Weighted clusters for the transverse-field Ising ferromagnet on the doubly decorated body-centred cubic lattice, J = (−1, −1), h = 2

Spins 1/2 with Pauli matrices X, Y, Z sit on the infinite body-centred cubic lattice with two extra sites in a row on every bond. Its 3D cell has nine sites (A, B1 to B8), and B4(−1,−1,−1) is B4 shifted by (−1,−1,−1) cells. Each cell's twelve bonds form two symmetry classes:
class 1, J₁ = −1: A–B1, A–B2, A–B3, A–B4, A–B5, A–B6, A–B7, A–B8 (making eight-arm stars)
class 2, J₂ = −1: B1–B4(−1,−1,−1), B2–B3(1,0,0), B5–B8(0,1,0), B6–B7(0,0,−1) (making dimers)
H = Σ J ZᵢZⱼ − h Σ Xᵢ counts each bond once, with h = 2. Bound the ground-state energy per site, e.

Bounds are rounded outwards (lower ones down, upper ones up). Gaps and percentages come from the printed numbers.

Let z₁, z₂ be the means of ⟨ZZ⟩ over each class and x(A), x(B) those of ⟨X⟩ over each letter's sites. Then e = −(8/9)z₁ − (4/9)z₂ − (2/9)x(A) − (16/9)x(B). A site's X term anticommutes with its half of its bonds, of norm 4 at an A site and 1 at a B site. Their squares add, so e ≥ −(1/9)√(2² + 4²) − (8/9)√(2² + 1²) ≥ −2.4846.

Any state bounds e from above. These repeat a unit along the given cell vectors, perhaps with commuting or disjoint gates on top, so that interval arithmetic can evaluate them on the infinite lattice.
optimized unit | repeated by | e ≤
nine unentangled spins | (1,0,0) (0,1,0) (0,0,1) | −2.1600
nine spins with 12 commuting gates exp(−iθSᶻSᶻ), one a bond, in local axes | (1,0,0) (0,1,0) (0,0,1) | −2.1907
one 9-site cluster | (1,0,0) (0,1,0) (0,0,1) | −2.1863
one 16-site and one 11-site cluster joined by three 4-site and one 2-site gate | (1,1,2) (1,0,0) (0,1,−1) | −2.1935

For Anderson's cluster bound, spread one cell's total couplings, −8 for z₁, −4 for z₂, −2 for x(A) and −16 for x(B), over the matching terms in a cluster, to make an operator W. Averaged over its symmetry copies, ⟨W⟩ = 9e in the ground state, so e ≥ λ/9 for its lowest eigenvalue λ. The weights can be tuned, and other terms added with weights that cancel over equivalent places, since neither changes that average. These are six of 41 clusters tried with tuned weights, each the best trade-off of bound and simplicity in its size range, except III, picked as a weaker contrast:
I, B1 with its two neighbours and two further sites: B1, B4(−1,−1,−1), A, A(−1,−1,−1), B4
II, B1 with its two neighbours and four further sites: B1, B4(−1,−1,−1), A, A(−1,−1,−1), B3, B6, B8
III, a class-2 bond with its two neighbours and four further sites: B1, B4(−1,−1,−1), A, A(−1,−1,−1), B4, B1(−1,−1,−1), B1(1,1,1), B4(−2,−2,−2)
IV, B1 with its two neighbours and six further sites: B1, B4(−1,−1,−1), A, A(−1,−1,−1), B4, B1(1,1,1), B3, B6, B8
V, B1 with its two neighbours and eight further sites: B1, B4(−1,−1,−1), A, A(−1,−1,−1), B4, B3, B6, B8, B2(−1,0,0), B5(0,−1,0), B7(0,0,−1)
VI, a class-1 bond with five of its eight neighbours and five further sites: A, B1, B4(−1,−1,−1), B4, A(−1,−1,−1), B1(1,1,1), B3, B6, B8, B2(−1,0,0), B5(0,−1,0), B7(0,0,−1)

The table has certified lower bounds on e, with the number of free weights in brackets. The gap is from a row's best bound to the best trial state's energy, relative to that energy's magnitude, 2.1935.
cluster | sites | bonds by class | equal weights | tuned weights | added pair terms | added three-site terms | gap | seconds
I | 5 | 3+1 | −2.2861 | −2.2545 (5) | −2.2537 (12) | −2.2537 (28) | 2.7% | 0.1
II | 7 | 5+1 | −2.3200 | −2.2395 (5) | −2.2365 (12) | −2.2364 (28) | 2.0% | 0.4
III | 8 | 4+3 | −2.3015 | −2.2478 (4) | −2.2473 (14) | −2.2473 (46) | 2.5% | 0.6
IV | 9 | 6+2 | −2.2916 | −2.2311 (9) | −2.2263 (29) | −2.2261 (89) | 1.5% | 15
V | 11 | 6+4 | −2.2943 | −2.2249 (9) | −2.2226 (32) | −2.2225 (118) | 1.3% | 41
VI | 12 | 6+5 | −2.3052 | −2.2222 (11) | −2.2215 (48) | not run | 1.3% | 9
On VI, tuned weights close 74% of the gap from −2.3052 and added pair terms 0.63%. The 7 sites of II beat the 8 of III by 0.0109.

Number the sites of VI from 1 to 12. Each row's terms share its weight evenly.
for | terms | equal weight | mean in a ground state of that W | tuned weight
z₁ | 1–2 | −4/3 | 0.595 | −2.2
z₁ | 1–4 | −4/3 | 0.581 | −1.2
z₁ | 1–7, 1–8, 1–9 | −4 | 0.581 | −3.8
z₁ | 3–5 | −4/3 | 0.491 | −0.8
z₂ | 2–3 | −0.8 | 0.356 | −1.9
z₂ | 4–6 | −0.8 | 0.294 | −0.5
z₂ | 7–10, 8–12, 9–11 | −2.4 | 0.294 | −1.6
x(A) | 1 | −1 | 0.440 | −2
x(A) | 5 | −1 | 0.859 | 0
x(B) | 2 | −1.6 | 0.770 | −4.4
x(B) | 3 | −1.6 | 0.826 | −2.5
x(B) | 4 | −1.6 | 0.787 | −2
x(B) | 6 | −1.6 | 0.950 | −0.3
x(B) | 7, 8, 9 | −4.8 | 0.787 | −6
x(B) | 10, 11, 12 | −4.8 | 0.950 | −0.8
Equal weights let x(B) be 0.770 on site 2 but 0.950 on the equivalent site 10. Tuning gives these two terms the weights −4.4 and −0.27, and both means become 0.867 in a mixture of the tuned W's lowest states. With these rounded weights, interval Cholesky factorization proves W ≥ −20.0019, so e ≥ −2.2225. The table's −2.2222 comes from a separate certificate, with the weights tuned to seven decimals.

That optimum still tells apart operators that the lattice makes equivalent. Added terms equalize the set below, the best of up to four tried, using three of the 37 further free weights.
added terms | mean beforehand | weight
Y₁Y₂ | −0.193 | −0.164
Y₁Y₄ | −0.176 | 0.099
Y₁Y₇, Y₁Y₈, Y₁Y₉ | −0.176 | 0.281
Y₃Y₅ | −0.214 | −0.216
The 15 earlier weights are now −2.406, −1.077, −3.295, −1.222, −1.984, −0.496, −1.52, −1.915, −0.085, −4.752, −3.12, −1.744, −0.254, −5.354, −0.776. With this rounding, W ≥ −19.9944, so e ≥ −2.2216, a gain of 0.0009. The table's −2.2215 comes from a separate certificate, with all 48 free weights tuned to seven decimals.

The best lower bound is the table's entry for VI with added pair terms, whose certificate isn't printed. So −2.2215 ≤ e ≤ −2.1935, which is 0.0335 to 0.0615 below the unentangled state's −2.1600. Quantum Monte Carlo on 576 sites at temperature 1/10 gives an uncertified −2.1960 ± 0.0004, 91% of the way from the lower bound to the upper.
uncertified mean | optimum of cluster VI | best trial state | difference × coefficient in e
z₁ | 0.4283 | 0.4777 | −0.0439
z₂ | 0.3514 | 0.3959 | −0.0198
x(A) | 0.6498 | 0.5025 | 0.0327
x(B) | 0.8663 | 0.8332 | 0.0588
The last column adds up to 0.0278, which differs from cluster VI's gap of 0.0280 owing to rounding.

Retuning cluster V, without added terms, at other values of h gives these bounds, beside its uncertified means:
h | e ≥ | z₁ | z₂ | x(A) | x(B)
0.5 | −1.3907 | 0.97 | 0.94 | 0.07 | 0.25
1 | −1.5619 | 0.86 | 0.78 | 0.16 | 0.49
1.5 | −1.8427 | 0.66 | 0.56 | 0.36 | 0.71
2.5 | −2.6679 | 0.30 | 0.24 | 0.81 | 0.93
3 | −3.1355 | 0.23 | 0.19 | 0.88 | 0.96
4 | −4.0989 | 0.16 | 0.13 | 0.94 | 0.98
Used as a trial state at another h, the original ground state has energy e + (−(1/9)x(A) − (8/9)x(B))(h − 2), which can't be below that row's bound. Since e ≤ −2.1935, h = 3 gives (1/9)x(A) + (8/9)x(B) ≤ (−3.1355 + 2.1935)/(−1) ≤ 0.942 and h = 1.5 gives (1/9)x(A) + (8/9)x(B) ≥ (−1.8427 + 2.1935)/0.5 ≥ 0.701.